Weighted cluster bounds for the Hubbard model on the rectangular lattice at n = 2/5

Spin-½ electrons move on an infinite two-dimensional lattice. The bond vectors, in the lattice basis, are of two types:
  α (chains): (1,0), with t = 1
  β (between chains): (0,1), with t = 0.3
Each site has four bonds.

  H = −Σ_bonds t T_ij + Σ_sites U d_i,

with T_ij = Σ_σ (c†_iσ c_jσ + h.c.), n_i = n_i↑ + n_i↓ and d_i = n_i↑ n_i↓. Here U = 2. There are n = 2/5 electrons per site, and e is the ground-state energy per site. How well do clusters of 2 to 8 sites, and stars, bound e from below?

Bounds are rounded outwards (lower ones down, upper ones up), and levels are rounded down unless marked “about”. Unless stated otherwise, gaps and percentages come from the printed numbers.

Single bonds. Sharing each site's terms equally among its bonds writes H − μ Σ n_i, with μ = −3, as a sum of two-site operators h.
  α, 1 per cell: h = −T_12 + 0.5(d_1 + d_2) + 0.75(n_1 + n_2). Its covalent and even ionic singlets form [[1.5, −2], [−2, 2]]. With N = 0 to 4 electrons the lowest levels are 0, −0.25, 1.75 − 0.25√65 ≥ −0.2656, 1.75 and 4.
  β, 1 per cell: h = −0.3 T_12 + 0.5(d_1 + d_2) + 0.75(n_1 + n_2). Its covalent and even ionic singlets form [[1.5, −0.6], [−0.6, 2]]. The levels are 0, 0.45, 1.1, 2.45 and 4.
A cell has ⟨Σ n_i⟩ = 0.4, so e ≥ −0.2656 + 0 − 3 × 0.4 = −1.4656.

Stars. Give each site its own terms, with μ = −0.8, and half of each of its bonds. Its neighbours then enter through a single orbital 2, with hopping ½√(Σt²).
  Σt² = 2 × 1² + 2 × 0.3², so h = −√0.545 T_12 + 2 d_1 + 0.8 n_1, with lowest levels 0, 0.4 − 0.05√282 ≥ −0.4397, −0.8038, 2.2 − 0.05√1002 ≥ 0.6172 and 3.6 for N = 0 to 4.
So e ≥ −0.8038 − 0.8 × 0.4 = −1.1238.

Upper bounds come from trial states. Uncorrelated sites, filled at random so as to minimize just the on-site terms, have energy 0. A Hartree–Fock state with no appreciable local spins and about equal densities on all sites gives e ≤ −0.7201. Separate strips holding 3/4 of the bonds, in matrix-product states of bond dimension 120, give e ≤ −0.7140. A gap is the distance from a lower bound to −0.7201, relative to the energy 0.7201 gained over the uncorrelated sites.

Anderson's clusters. Averaging a ground state over the lattice's symmetries keeps its energy and gives equivalent terms equal means. So if a cluster operator h has the same total coefficient, for each type of term, as one cell of H − μ Σ n_i, then e − 0.4μ = ⟨h⟩, which is at least the lowest level λ of h over all sectors of particle number and Sᶻ. Each bound has its own best μ, and a cluster's means refer to a mixture of the lowest states of h with the right density. The table gives the lower bound on e when each total is shared equally, and when the shares are optimized. Sites are named by position, so 10 is the site at (1,0).
row | sites | shape | bonds | largest sector | equal weights | optimized | gap | seconds
(a) | 00 01 10 | path | 1α 1β | 9 | −1.1977 | −1.0068 | 40% | <0.1
(b) | 00 01 10 11 | 4-ring | 2α 2β | 36 | −0.9850 | −0.9850 | 37% | <0.1
(c) | 01 10 11 21 | star | 2α 1β | 36 | −1.1406 | −0.9807 | 36% | <0.1
(d) | 00 01 10 11 20 | 4-ring, one dangling site | 3α 2β | 100 | −1.0285 | −0.9783 | 36% | 0.2
(e) | 01 10 11 12 21 | star | 2α 2β | 100 | −1.3514 | −0.9779 | 36% | 0.1
(f) | 00 01 10 11 20 21 | two 4-rings | 4α 3β | 400 | −0.9399 | −0.9005 | 25% | 0.3
(g) | 01 02 10 11 12 21 | 4-ring, two dangling sites | 3α 3β | 400 | −1.0778 | −0.9346 | 30% | 0.7
(h) | 00 01 10 11 20 21 30 | two 4-rings, one dangling site | 5α 3β | 1225 | −0.9127 | −0.8631 | 20% | 2
(i) | 00 01 02 10 11 12 21 | two 4-rings, one dangling site | 4α 4β | 1225 | −0.9562 | −0.9107 | 26% | 2
(j) | 00 01 10 11 20 21 30 31 | three 4-rings | 6α 4β | 4900 | −0.8570 | −0.8328 | 16% | 4
(k) | 01 10 11 12 20 21 22 31 | two 4-rings, two dangling sites | 5α 4β | 4900 | −0.9245 | −0.8609 | 20% | 4
With equal weights (d), (e), (g), (i) and (k) each lose to some smaller cluster. At equal size, optimized (c) beats (b) and (e) beats (d) despite having fewer bonds.

Number the sites as listed, from 1. Row (a) has bonds α 13, β 12. Its optimized weights, at μ = −2.09, round to
  h = −T_13 − 0.3 T_12 + 0.98 d_1 + 0.5 d_2 + 0.52 d_3 + 1.1 n_1 + 0.15 n_2 + 0.84 n_3.
With 0, 1, 2, … electrons the lowest levels are about 0.00, −0.170, −0.172, 0.28, 0.98, 3.37, 6.18. The proved minimum gives e ≥ −0.1717 − 2.09 × 0.4 = −1.0077. A separate certificate, not shown, has less rounded coefficients, and its own minimum over all particle numbers gives −1.0068.

Row (d) has bonds α 13 24 35, β 12 34. Its optimized weights, at μ = −2.211, round to
  h = −0.529 T_13 + 0.007 T_24 − 0.478 T_35 − 0.043 T_12 − 0.257 T_34 + 0.426 d_1 − 0.065 d_2 + 1.112 d_3 + 0.193 d_4 + 0.334 d_5 + 0.488 n_1 + 0.037 n_2 + 1.069 n_3 + 0.208 n_4 + 0.409 n_5.
The levels are about 0.00, −0.094, −0.094, −0.094, −0.074, 0.23, 0.65, 1.25, 2.03, 3.91, 6.42. The proved minimum gives e ≥ −0.0940 − 2.211 × 0.4 = −0.9784. A separate certificate with less rounded coefficients gives −0.9783.

Row (f) has bonds α 13 24 35 46, β 12 34 56. Its optimized weights, at μ = −1.11, round to
  h = −(T_13 + T_24 + T_35 + T_46)/4 − 0.19(T_12 + T_56)/2 − 0.11 T_34 + 0.98(d_1 + d_2 + d_5 + d_6)/4 + 1.02(d_3 + d_4)/2 + 0.46(n_1 + n_2 + n_5 + n_6)/4 + 0.65(n_3 + n_4)/2.
The levels are about 0.00, −0.25, −0.457, −0.456, −0.426, −0.31, −0.16, 0.21, 0.62, 1.30, 2.06, 3.09, 4.22. The proved minimum gives e ≥ −0.4566 − 1.11 × 0.4 = −0.9006. A separate certificate with less rounded coefficients gives −0.9005.

Row (j) has bonds α 13 24 35 46 57 68, β 12 34 56 78. In its certificate, at μ = −1.14, h is the sum over rows of the coefficient times the average of the operators.
operators | equal share | mean at equal shares (uncertified) | optimized coefficient, rounded
T_ij on α bonds, total −1:
  T_13, T_24, T_57, T_68 | 2/3 | 0.73 | −0.56
  T_35, T_46 | 1/3 | 0.99 | −0.44
T_ij on β bonds, total −0.3:
  T_12, T_78 | 1/2 | 0.24 | −0.07
  T_34, T_56 | 1/2 | 0.35 | −0.23
d_i, total 2:
  d_1, d_2, d_7, d_8 | 1/2 | 0.01 | 0.22
  d_3, d_4, d_5, d_6 | 1/2 | 0.04 | 1.78
n_i, total 1.14:
  n_1, n_2, n_7, n_8 | 1/2 | 0.27 | 0.32
  n_3, n_4, n_5, n_6 | 1/2 | 0.53 | 0.82
The levels are about 0.00, −0.21, −0.373, −0.377, −0.376, −0.358, −0.330, −0.23, −0.11, 0.08, 0.28, 0.63, 1.00, 1.64, 2.33, 3.27, 4.28. The proved minimum gives e ≥ −0.3769 − 1.14 × 0.4 = −0.8329. A separate certificate with less rounded coefficients gives −0.8328. Equal weights let ⟨n_3⟩ exceed ⟨n_1⟩ by 0.26, and the optimum brings both to about 0.40.

Reweighting (j) gains 0.0242, or 18% of its gap at equal weights. By the unrounded bounds of separate runs, reweighting only n_i gives 44% of that gain, only d_i gives 44% and only T_ij gives 20%. Reweighting all but n_i gives 55%, all but d_i gives 75% and all but T_ij gives 50%.

The gap 0.1127 of (j) splits among the terms of H by the difference of their uncertified means:
term | coefficient per site | mean in the bound | in the best trial state | part of the gap
T_ij on α bonds | −1 | 0.666 | 0.694 | −0.028
T_ij on β bonds | −0.3 | 0.683 | 0.353 | 0.099
d_i | 2 | 0.019 | 0.040 | 0.042

Result: −0.8328 ≤ e ≤ −0.7201, a gap of 16%. The lower bound comes from the separate certificate for row (j).